Weighted clusters for the spin-1/2 ring-exchange model on the bilayer kagome lattice, J = (1, 1), K = 0.2

Spins 1/2 sit on the infinite bilayer kagome lattice. Its 2D cell has six sites (A1 to A6), and A2(0,1) is A2 shifted by (0,1) cells. Each cell's 15 bonds form two symmetry classes:
class 1, J₁ = 1: A1–A2, A1–A2(0,1), A1–A3, A1–A3(−1,1), A2–A3, A2–A3(−1,0), A4–A5, A4–A5(−1,1), A4–A6, A4–A6(0,1), A5–A6, A5–A6(1,0) (in a layer, making separate nets)
class 2, J₂ = 1: A1–A4, A2–A6, A3–A5 (rungs, making dimers)
H = Σ J Sᵢ·Sⱼ + K Σ R counts each bond once, with K = 0.2 and ħ = 1. Each cell has a term R on the rings A1–A2–A6–A4, A1–A2(0,1)–A6(0,1)–A4, A1–A3(−1,1)–A5(−1,1)–A4, A1–A3–A5–A4, A2–A3(−1,0)–A5(−1,0)–A6 and A2–A3–A5–A6. It is the cyclic permutation of the four spins plus its inverse. Bound the ground-state energy per site, e.

Bounds are rounded outwards (lower ones down, upper ones up). Unless stated otherwise, gaps and percentages come from the printed numbers.

Let c₁, c₂ be the means of ⟨S·S⟩ over each class and r that of ⟨R⟩ over the rings. Then e = 2c₁ + 0.5 c₂ + 0.2 r. One bond has S·S = −3/4, 1/4 at total spin 0, 1, with levels −0.75, 0.25. R lies between −2 and 2. Term by term, e ≥ −(5/2) × 0.75 − 0.4 = −2.2750.

Any state bounds e from above. These repeat a unit along the given cell vectors, perhaps with commuting or disjoint gates on top, so that interval arithmetic can evaluate them on the infinite lattice.
optimized unit | repeated by | e ≤
six unentangled spins | (1,0) (0,1) | −0.375 + 10⁻⁶
one 14-site and one 10-site cluster | (2,−2) (1,1) | −0.5211
one 14-site and one 10-site cluster joined by two 4-site and four 3-site gates | (2,−2) (1,1) | −0.5512

For Anderson's cluster bound, spread one cell's total couplings, 12 for c₁, 3 for c₂ and 1.2 for r, over the matching terms in a cluster, to make an operator W. Averaged over its symmetry copies, ⟨W⟩ = 6e in the ground state, so e ≥ λ/6 for its lowest eigenvalue λ. The weights can be tuned, and other terms added with weights that cancel over equivalent places, since neither changes that average. These are six of 44 clusters tried with tuned weights, each the best trade-off of bound and simplicity in its size range, except IV, picked as a weaker contrast:
I, a class-1 triangle with three of its nine neighbours: A1, A2, A3, A4, A5, A6
II, a square with four of its ten neighbours: A1, A2, A6, A4, A3, A5, A3(−1,1), A5(−1,1)
III, a class-2 bond with its eight neighbours: A1, A4, A2, A3, A5, A6, A2(0,1), A6(0,1), A3(−1,1), A5(−1,1)
IV, a class-1 hexagon with six of its twelve neighbours: A1, A3, A2(1,0), A1(1,0), A3(0,1), A2(0,1), A4, A5, A4(1,0), A5(0,1), A6(1,0), A6(0,1)
V, a square with nine of its ten neighbours: A1, A2, A6, A4, A3, A5, A3(−1,1), A5(−1,1), A2(0,1), A6(0,1), A3(−1,0), A5(−1,0), A1(0,−1)
VI, a square with its ten neighbours: A1, A2, A6, A4, A3, A5, A3(−1,0), A5(−1,0), A3(−1,1), A5(−1,1), A1(0,−1), A2(0,1), A4(0,−1), A6(0,1)

The table has certified lower bounds on e, with the number of free weights in brackets. The gap is from a row's best bound to the best trial state's energy, relative to 0.6012, that state's depth below the infinite-temperature energy 0.05.
cluster | sites | bonds by class | equal weights | tuned weights | added pair terms | added four-site terms | gap | seconds
I | 6 | 6+3 | −0.8084 | none free | none free | none free | 43% | <0.1
II | 8 | 8+4 | −0.8253 | −0.7563 (9) | −0.7551 (12) | −0.7338 (48) | 30% | 0.2
III | 10 | 12+5 | −0.7884 | −0.7153 (3) | −0.7150 (4) | −0.7110 (13) | 27% | 0.7
IV | 12 | 12+6 | −0.9950 | none free | none free | none free | 74% | 0.1
V | 13 | 16+6 | −0.8087 | −0.6975 (26) | −0.6883 (71) | not run | 23% | 9
VI | 14 | 18+7 | −0.7666 | −0.6844 (11) | −0.6771 (19) | not run | 21% | 3
On VI, tuned weights close 38% of the gap from −0.7666 and added pair terms 3.4%. The 10 sites of III beat the 12 of IV by 0.284.

Number the sites of VI from 1 to 14. Each row's terms share its weight evenly.
for | terms | equal weight | mean in a ground state of that W | tuned weight
c₁ | 1–2, 3–4 | 4/3 | −0.267 | 2.49
c₁ | 1–5, 2–5, 3–6, 4–6 | 8/3 | −0.186 | 3
c₁ | 1–9, 2–7, 3–8, 4–10 | 8/3 | −0.216 | 2.6
c₁ | 1–12, 2–11, 3–13, 4–14 | 8/3 | −0.216 | 2.6
c₁ | 7–11, 8–13, 9–12, 10–14 | 8/3 | −0.250 | 1.31
c₂ | 1–4, 2–3 | 6/7 | 0.066 | 1.86
c₂ | 5–6 | 3/7 | −0.500 | 0.18
c₂ | 7–8, 9–10 | 6/7 | −0.217 | 0.48
c₂ | 11–13, 12–14 | 6/7 | −0.217 | 0.48
r | 1–2–3–4 | 2/15 | −0.585 | 0.33
r | 1–5–6–4, 2–5–6–3 | 4/15 | −1.367 | 0.25
r | 1–9–10–4, 2–7–8–3 | 4/15 | −0.864 | 0.3
r | 1–12–14–4, 11–2–3–13 | 4/15 | −0.864 | 0.3
r | 11–7–8–13, 12–9–10–14 | 4/15 | −1.869 | 0.02
Equal weights let c₂ be −0.500 on 5–6 but 0.066 on the equivalent 1–4. Tuning gives these two terms the weights 0.18 and 0.93, and both means become −0.176 in a mixture of the tuned W's lowest states. For total Sᶻ = 0, 1, 2, 3, 4, W's lowest levels are −4.1074, −4.1074, −3.9460, −3.6157, −3.2531, and no other sector goes below the least of them. With these rounded weights, interval Cholesky factorization proves W ≥ −4.1074, so e ≥ −0.6846. The table's −0.6844 comes from a separate certificate, with the weights tuned to seven decimals.

That optimum still tells apart operators that the lattice makes equivalent. Added terms equalize the sets (a), (b) and (c) in turn, each the best of up to four tried, using six of the eight further free weights.
set | added terms | mean just before its turn | weight
(a) | S·S on 1–3, 2–4 | 0.050 | 0.38
(a) | S·S on 1–6, 2–6, 3–5, 4–5 | 0.032 | −0.04
(a) | S·S on 1–10, 2–8, 3–7, 4–9 | 0.040 | 0.05
(a) | S·S on 1–14, 2–13, 3–11, 4–12 | 0.040 | 0.06
(a) | S·S on 7–13, 8–11, 9–14, 10–12 | −0.006 | −0.45
(b) | S·S on 1–13, 2–14, 3–12, 4–11 | −0.032 | 0.37
(b) | S·S on 5–8, 5–10, 6–7, 6–9 | −0.099 | −0.37
(c) | S·S on 1–8, 2–10, 3–9, 4–7 | −0.042 | 0.37
(c) | S·S on 5–13, 5–14, 6–11, 6–12 | −0.103 | −0.37
The 14 earlier weights are now 2.43, 3.25, 2.79, 2.79, 0.74, 2.22, 0.08, 0.35, 0.35, 0.32, 0.24, 0.32, 0.32, 0. With this rounding, W ≥ −4.0652, so e ≥ −0.6776, a gain of 0.007. With unrounded weights, the three steps bring 50%, 23% and 28% of the gain (101% in all, owing to rounding). The table's −0.6771 comes from a separate certificate, with all 19 free weights tuned to seven decimals.

The best lower bound is the table's entry for VI with added pair terms, whose certificate isn't printed. So −0.6771 ≤ e ≤ −0.5512, which is 0.1762 to 0.3021 below the unentangled state's −0.375. Diagonalizing 18 sites with periods (1,1) (1,−2) gives an uncertified −0.6221.
uncertified mean | optimum of cluster VI | best trial state | difference × coefficient in e
c₁ | −0.2052 | −0.1686 | 0.0732
c₂ | −0.1779 | −0.1921 | −0.0071
r | −0.8881 | −0.5899 | 0.0596
The last column adds up to 0.1257, which differs from cluster VI's gap of 0.1259 owing to rounding.

Retuning cluster V, without added terms, at other values of K gives these bounds, beside its uncertified means:
K | e ≥ | c₁ | c₂ | r
−0.4 | −1.0845 | −0.15 | −0.59 | 1.25
−0.2 | −0.8437 | −0.16 | −0.57 | 1.15
0 | −0.6351 | −0.19 | −0.50 | 0.89
0.4 | −0.8983 | −0.20 | −0.16 | −1.05
0.6 | −1.1123 | −0.19 | −0.15 | −1.09
1 | −1.5544 | −0.18 | −0.15 | −1.12
Used as a trial state at another K, the original ground state has energy e + (r)(K − 0.2), which can't be below that row's bound. Since e ≤ −0.5512, K = 1 gives r ≥ (−1.5544 + 0.5512)/0.8 ≥ −1.254 and K = 0 gives r ≤ (−0.6351 + 0.5512)/(−0.2) ≤ 0.420.